Bosons with pair hopping on the kagome lattice at filling 1/2

Each site of the infinite kagome lattice (corner-sharing triangles) holds any number of bosons, n = b†b. A site has 4 neighbours.
H = −Σ_⟨ij⟩ K_ij + Σ u_i, with K_ij = b_i†b_j + (1/3)b_i†²b_j² + h.c. and u = 4n(n − 1).
Bound e, the lowest energy per site at mean density ⟨n⟩ = 1/2.

Bounds and percentage ranges are rounded outwards (lower ends down, upper ends up), and the tail's coefficients down. Gaps and other percentages come from the printed numbers.

Anderson's bound writes H as a sum of overlapping cluster Hamiltonians h, each at least its lowest level. A chemical potential handles the density: replacing u by v = u + 2n shifts e by 1. Each h conserves N = Σ n, so small N can be diagonalized (levels at or near the minimum are rounded down, to certified floors). For the tail of large N, h is bounded by a sum of one-site floors, since K_ij ≤ κ_i + κ_j with κ = (2/3)n + (1/3)n².
A bond has h = −K₁₂ + ¼(v₁ + v₂). On |1, 1⟩, |2, 0⟩ (symmetrized) it is [1, −2; −2, 7/3]. For N = 0…2 the lowest levels are 0, −0.5001, −0.442. For whole n the floor is (2/3)n² − (7/6)n ≥ 0.7n − 1.2 on each end, so h ≥ 0.7N − 2.4, which is at least −0.3 from N = 3 on. So e ≥ −1 + 2 × (−0.5001) ≥ −2.001.

For the star of bonds around a site, let h be 0.53u + 1.24n at the centre, plus the mean of 0.47u + 1.2n − 2K over its 4 neighbours. For N = 0…7 the lowest levels are 0, −0.335, −0.4822, −0.4822, −0.333, −0.012, 0.498, 1.188. For whole n the floor is (109/75)n² − (166/75)n ≥ 0.41n − 1.17 on the centre and (91/300)n² − (151/300)n ≥ 0.41n − 46/75 on each of 4 tips, so h ≥ 0.41N − 3.6234, which is at least −0.3434 from N = 8 on. The stars add up to H with u replaced by u + 2.44n, so e ≥ −1.22 − 0.4822 ≥ −1.703.

Trial states bound e from above. The best Gutzwiller product of one-site states that was found has probabilities P(0), P(1), … ≈ 0.551, 0.400, 0.046, 0.003, <0.001, … with |⟨b⟩| = 0.68. From its unrounded amplitudes, on-site energy 0.437 and hopping −1.988 give e ≤ −1.551. Products of clusters of 2 sites, holding 1/4 of the bonds, give −1.558. Those of 3 sites, holding 1/2 of the bonds, give −1.569.

In the table, a cluster's bonds first have equal weights within a class, each with its share of its ends. Then each u, n and bond gets its own weight. The chemical potential is optimized for every entry. Sectors up to the listed N are certified one by one, on symmetric states, which hold the lowest level by Perron–Frobenius. A double star is a bond and every bond that touches it. A star's rim is the bonds among its tips. 'With all neighbours' adds every adjacent site, and all bonds among them. Gaps from the reweighted bounds to −1.569 are relative to T = 1.97, the size of the hopping energy in the cluster product.
clusters | sites | N ≤ | states in the largest sector | e ≥ (equal) | e ≥ (reweighted) | gap | seconds
bonds | 2 | 24 | 13 | −2.001 | −2.001 | 22% | 0.07
triangles | 3 | 5 | 5 | −1.778 | −1.778 | 11% | 0.04
stars | 5 | 8 | 53 | −1.703 | −1.703 | 6.8% | 0.1
stars with their rims | 5 | 8 | 92 | −1.712 | −1.702 | 6.8% | 0.2
double stars | 7 | 12 | 3322 | −1.675 | −1.671 | 5.2% | 1
bonds with all neighbours | 7 | 12 | 3322 | −1.687 | −1.671 | 5.2% | 2
triangles with all neighbours | 9 | 16 | 26598 | −1.674 | −1.652 | 4.2% | 13

Once averaged over the lattice's symmetries, a state has the same ⟨n⟩, ⟨u⟩ and ⟨K⟩ throughout each class, and reweighting exploits that. The optimum of the equally weighted triangles with all neighbours has these uncertified averages:
part | averages | its best share of the class's u or K
α: 3 sites of degree 4 | ⟨n⟩ = 0.49, ⟨u⟩ = 0.312 | 0.76
β: 6 sites of degree 2 | ⟨n⟩ = 0.51, ⟨u⟩ = 0.295 | 0.24
3 bonds α–α | ⟨K⟩ = 0.93 | 0.47
6 bonds α–β | ⟨K⟩ = 0.99 | 0.53
3 bonds β–β | ⟨K⟩ = 1.04 | <0.01
After reweighting, ⟨u⟩ = 0.335 on sites and ⟨K⟩ = 0.99 to 1.00 on bonds. Leaving the weights of n, of u or of the bonds unoptimized gives −1.665, −1.669 or −1.672. With all weights free, also making equivalent sites agree on every P(n) up to n = 4 adds nothing visible. At the reweighted optimum (−1.652) the 9-site cluster has N = 4 and 5 with weights 0.50 and 0.50, and P(n) ≈ 0.541, 0.420, 0.038, 0.001, <0.001, … on a site of degree 4, against 0.548, 0.406, 0.044, 0.002, <0.001, … in the cluster product. Thus −1.652 ≤ e ≤ −1.569, and the Gutzwiller bound is too high by 0.91% to 5.2% of T.

With the hopping scaled by s, using reweighted double stars:
s | e ≥ | Gutzwiller e ≤ | its largest |⟨b⟩|
1/4 | −0.335 | −0.284 | 0.57
1/2 | −0.736 | −0.644 | 0.62
3/4 | −1.186 | −1.072 | 0.66
5/4 | −2.179 | −2.062 | 0.69
As e is concave in s, the true hopping energy at s = 1 is at least (−2.179 + 1.569)/0.25 = −2.44 and at most (−1.569 + 0.736)/0.5 = −1.666.